A ladder of bounds on the lowest ¹Σ⁺, ³Σ⁺ and ³Π levels of He₃H⁵⁺ (line with spacings R, 3R/2 and R, R = 1.25 bohr)

Two electrons move in the continuum around fixed nuclei: He(1), He(2), H and He(3) lie on a line in that order, with spacings R, 3R/2 and R, where R = 1.25. In atomic units Ĥ = h₁ + h₂ + 1/r₁₂, with h = −∇²/2 − 2/r_He(1) − 2/r_He(2) − 1/r_H − 2/r_He(3). Energies omit the nuclear repulsion, 2/1.25 + 4/1.25 + 2/1.875 + 2/3.125 + 4/3.125 + 4/4.375 ≈ 8.701. The point group is C∞v, of whose rotations about the z axis only multiples of 45° are used to sort the states. In each of the sectors ¹Σ⁺ (totally symmetric), ³Σ⁺ and ³Π (transforming like x), the levels are E₀ ≤ E₁ ≤ …, with each multiplet counted once. Enclose E₀.

Bounds are rounded outwards (lower ones and ρ down, upper ones up). Percentage gaps come from the printed numbers.

The simplest bound unites the centres. With the hydrogen-like g_A = −∇²/2 − 7/r_A, h = (2/7)g_He(1) + (2/7)g_He(2) + (1/7)g_H + (2/7)g_He(3), so dropping the repulsion and filling each g's shells gives at least −49 for singlets (1s²) and −30.625 for triplets (1s 2s). The states of h below −1.44 are counted by the eigenvalues above 1 of its Birman–Schwinger kernel. Expanding that in 1540 Sturmians, with a bound on the rest, shows that eigenvalue number 19 is at most 0.996, so there are only 18: 8×σ + 4×π + δ. Gaussian orbitals |i⟩ approximate those, and 3×σ + 2×π more allow for correlation. Bounds on their residuals prove h ≥ Σ eᵢ|i⟩⟨i| − 1.44(1 − P), where P projects on all 25. These are the main ones used below, with their radius about the centre of charge, their mean inverse distance from each kind of centre (which shows where they sit) and their e:

orbital | √⟨r²⟩ | ⟨1/r_He(1)⟩ | ⟨1/r_He(2)⟩ | ⟨1/r_H⟩ | ⟨1/r_He(3)⟩ | e
1σ | 1.49 | 1.28 | 1.74 | 0.46 | 0.29 | −4.974
2σ | 2.12 | 0.36 | 0.42 | 1.03 | 1.65 | −4.052
3σ | 1.92 | 1.49 | 1.15 | 0.48 | 0.48 | −3.768
4σ | 1.83 | 0.46 | 0.71 | 1.10 | 0.91 | −2.869
1π | 1.9 | 0.60 | 0.75 | 0.47 | 0.32 | −2.595
2π | 2.4 | 0.40 | 0.45 | 0.60 | 0.55 | −2.162
3π | 2.8 | 0.46 | 0.46 | 0.43 | 0.43 | −1.694

¹Σ⁺ has 11·12/2 (σ⊗σ) + 6·7/2 (π⊗π) + 1·2/2 (δ⊗δ) = 88 configurations. ³Σ⁺ has 11·10/2 (σ⊗σ) + 6·5/2 (π⊗π) = 70 configurations. ³Π has 11·6 (σ⊗π) + 6·1 (π⊗δ) = 72 configurations. Without repulsion a configuration has its bare energy, the sum of its e. A state with an electron outside P is only known to lie above −4.974 − 1.44 = −6.414, a ceiling on every bound from these orbitals. Bazley's projection restores part of the repulsion: by Cauchy–Schwarz, 1/r₁₂ is at least the operator that is (Q r₁₂ Q)⁻¹ on a set Q of configurations and 0 elsewhere, so that replacement lowers every level.

Alone in Q, a configuration is lifted by 1/⟨r₁₂⟩, which is less than its true ⟨1/r₁₂⟩, while the others stay at their bare energies. The lowest few are:

sector | configuration | bare | ⟨r₁₂⟩ | bare + 1/⟨r₁₂⟩ | ⟨1/r₁₂⟩
¹Σ⁺ | (1σ)² | −4.974 − 4.974 = −9.948 | 1.122 | −9.06 | 1.19
¹Σ⁺ | 1σ 2σ | −4.974 − 4.052 = −9.026 | 3.097 | −8.70 | 0.403
¹Σ⁺ | 1σ 3σ | −4.974 − 3.768 = −8.742 | 1.318 | −7.98 | 1.20
¹Σ⁺ | (2σ)² | −4.052 − 4.052 = −8.104 | 1.498 | −7.44 | 1.03
³Σ⁺ | 1σ 2σ | −4.974 − 4.052 = −9.026 | 3.180 | −8.71 | 0.354
³Σ⁺ | 1σ 3σ | −4.974 − 3.768 = −8.742 | 1.808 | −8.19 | 0.668
³Σ⁺ | 1σ 4σ | −4.974 − 2.869 = −7.843 | 2.532 | −7.45 | 0.481
³Σ⁺ | 2σ 3σ | −4.052 − 3.768 = −7.820 | 3.529 | −7.54 | 0.325
³Π | 1σ 1π | −4.974 − 2.595 = −7.569 | 1.928 | −7.05 | 0.616
³Π | 1σ 2π | −4.974 − 2.162 = −7.136 | 2.907 | −6.79 | 0.413
³Π | 1σ 3π | −4.974 − 1.694 = −6.668 | 2.891 | −6.32 | 0.437
³Π | 2σ 1π | −4.052 − 2.595 = −6.647 | 3.110 | −6.33 | 0.369

With Q made of all configurations of the lowest orbitals (32 s in all), each sector's first two levels are bounded as follows:

orbitals | size of Q in ¹Σ⁺ | E₀ ≥ | E₁ ≥ | size of Q in ³Σ⁺ | E₀ ≥ | E₁ ≥ | size of Q in ³Π | E₀ ≥ | E₁ ≥
1 | 1 | −9.057 | −9.026 | 0 | −9.026 | −8.742 | 0 | −7.569 | −7.136
2 | 3 | −9.056 | −8.742 | 1 | −8.742 | −8.712 | 0 | −7.569 | −7.136
3 | 6 | −9.027 | −8.694 | 3 | −8.705 | −8.149 | 0 | −7.569 | −7.136
4 | 10 | −9.014 | −8.686 | 6 | −8.700 | −8.136 | 0 | −7.569 | −7.136
8 | 13 | −9.007 | −8.686 | 7 | −8.700 | −8.136 | 8 | −7.049 | −6.762
11 | 31 | −8.990 | −8.684 | 22 | −8.698 | −8.123 | 14 | −7.045 | −6.759
18 | 47 | −8.982 | −8.684 | 34 | −8.698 | −8.119 | 36 | −7.032 | −6.752
21 | 61 | −8.979 | −8.683 | 46 | −8.698 | −8.117 | 50 | −7.031 | −6.744
25 | 88 | −8.949 | −8.682 | 70 | −8.698 | −8.110 | 72 | −7.022 | −6.740

For a normalized ψ of K symmetrized correlated Gaussians, λ = ⟨Ĥ⟩ is an upper bound and r = (Ĥ − λ)ψ is the residual. If λ < ρ ≤ E₁, then (Ĥ − E₀)(Ĥ − ρ) ≥ 0, which gives Temple's E₀ ≥ λ − ‖r‖²/(ρ − λ). Even with half its kinetic energy, h is certified to stay above −8.1. So with T the electrons' kinetic energy and any s > 0, Ĥ + c ≥ (T + s)/2 for c = 16.2 + s/2. Dividing the product by Ĥ + c discounts the residual's short wavelengths, and gives the weighted bound E₀ ≥ λ − μ(ρ + c)/(ρ − λ) for a certified μ ≥ 2⟨r|(T + s)⁻¹|r⟩. Both norms are rounded up far enough to cover the rounding of λ.

¹Σ⁺ has ρ = −8.682, s = 2 and c = 17.2:

K | λ | ‖r‖² | μ | Temple's bound | weighted bound | seconds
4 | −8.736 | 8.50 | 0.238 | −166.2 | −46.279 | 0.2
8 | −8.819 | 5.95 | 0.0926 | −52.3 | −14.577 | 0.5
16 | −8.851 | 4.27 | 0.0315 | −34.2 | −10.439 | 1.2
32 | −8.867 | 2.74 | 0.0145 | −23.7 | −9.535 | 2.2
64 | −8.872 | 1.32 | 0.00247 | −15.82 | −8.983 | 5.1
128 | −8.8737 | 0.586 | 0.000274 | −11.94 | −8.8859 | 16
256 | −8.87384 | 0.230 | 2.43×10⁻⁵ | −10.08 | −8.87492 | 61

In the last row ρ − λ = 0.19184, so the weighted bound subtracts 2.43×10⁻⁵·8.518/0.19184 ≤ 0.00108.

³Σ⁺ has ρ = −8.11, s = 5 and c = 18.7:

K | λ | ‖r‖² | μ | Temple's bound | weighted bound | seconds
4 | −8.487 | 9.47 | 0.286 | −33.7 | −16.521 | 0.2
8 | −8.599 | 6.76 | 0.114 | −22.5 | −11.068 | 0.4
16 | −8.660 | 4.69 | 0.0376 | −17.19 | −9.384 | 0.9
32 | −8.678 | 2.66 | 0.00986 | −13.37 | −8.862 | 2.2
64 | −8.6823 | 1.24 | 0.00152 | −10.85 | −8.7105 | 5.4
128 | −8.68291 | 0.527 | 0.000156 | −9.603 | −8.68580 | 16
256 | −8.682973 | 0.206 | 1.46×10⁻⁵ | −9.043 | −8.683243 | 56

In the last row ρ − λ = 0.572973, so the weighted bound subtracts 1.46×10⁻⁵·10.59/0.572973 ≤ 0.000270.

³Π has ρ = −6.74, s = 5 and c = 18.7 (its Gaussians also reach ³Φ, which Bazley's bound puts above −6.414):

K | λ | ‖r‖² | μ | Temple's bound | weighted bound | seconds
4 | −6.859 | 4.48 | 0.125 | −44.6 | −19.423 | 0.3
8 | −6.946 | 3.39 | 0.0563 | −23.5 | −10.215 | 0.8
16 | −6.986 | 2.51 | 0.0241 | −17.2 | −8.158 | 1.7
32 | −6.998 | 1.39 | 0.00636 | −12.39 | −7.293 | 3.6
64 | −7.0010 | 0.679 | 0.00126 | −9.61 | −7.0588 | 9.1
128 | −7.0016 | 0.313 | 0.000248 | −8.20 | −7.0130 | 28
256 | −7.00170 | 0.193 | 5.22×10⁻⁵ | −7.740 | −7.00409 | 100

In the last row ρ − λ = 0.26170, so the weighted bound subtracts 5.22×10⁻⁵·11.96/0.26170 ≤ 0.00239.

Here are the lower bounds together. In brackets is each one's gap to the best upper bound, relative to the ionization energy (the ion's ground energy, from a separate trial function, less this level's upper bound: −4.967 + 8.873 = 3.906 for ¹Σ⁺, −4.967 + 8.682 = 3.715 for ³Σ⁺, −4.967 + 7.001 = 2.034 for ³Π).

method | ¹Σ⁺ | ³Σ⁺ | ³Π
united centres | −49 (1027%) | −30.625 (591%) | −30.625 (1161%)
bare | −9.948 (28%) | −9.026 (9.2%) | −7.569 (28%)
Bazley, one configuration | −9.057 (4.7%) | −8.742 (1.6%) | −7.136 (6.6%)
Bazley, 25 orbitals | −8.949 (1.9%) | −8.698 (0.40%) | −7.022 (1.0%)
Temple | −10.08 (31%) | −9.043 (9.7%) | −7.740 (36%)
weighted | −8.87492 (0.028%) | −8.683243 (0.0073%) | −7.00409 (0.12%)
E₀ ∈ | [−8.87492, −8.87384] | [−8.683243, −8.682973] | [−7.00409, −7.00170]

³Σ⁺ − ¹Σ⁺ is in [0.190597, 0.191947], and the first row whose bound on ³Σ⁺ proves that order is "Bazley, one configuration". ³Π − ¹Σ⁺ is in [1.86975, 1.87322], and the first row whose bound on ³Π proves that order is "bare". Adding at least 8.700 for the centres puts ¹Σ⁺ above −0.175, at least 3.825 above separated ground-state He⁺ + He⁺ + He²⁺ + H⁺ (−2 − 2 = −4). Adding at least 8.700 for the centres puts ³Σ⁺ above 0.016, at least 4.016 above separated ground-state He⁺ + He⁺ + He²⁺ + H⁺. The lowest triplet is ³Σ⁺, as the same methods give ³Π ≥ −7.00409 and at least −6.414 in every other sector. The last trial functions have these means, which are not bounds (Σ runs over the electrons, and equivalent centres are averaged):

state | kinetic energy | r₁₂ | 1/r₁₂ | Σ1/r_He(1) | Σ1/r_He(2) | Σ1/r_H | Σ1/r_He(3)
¹Σ⁺ | 3.666 | 1.49 | 0.911 | 2.485 | 3.062 | 0.989 | 0.685
³Σ⁺ | 3.981 | 3.41 | 0.316 | 1.614 | 2.043 | 1.451 | 2.107
³Π | 2.971 | 2.42 | 0.493 | 1.785 | 2.265 | 0.987 | 0.689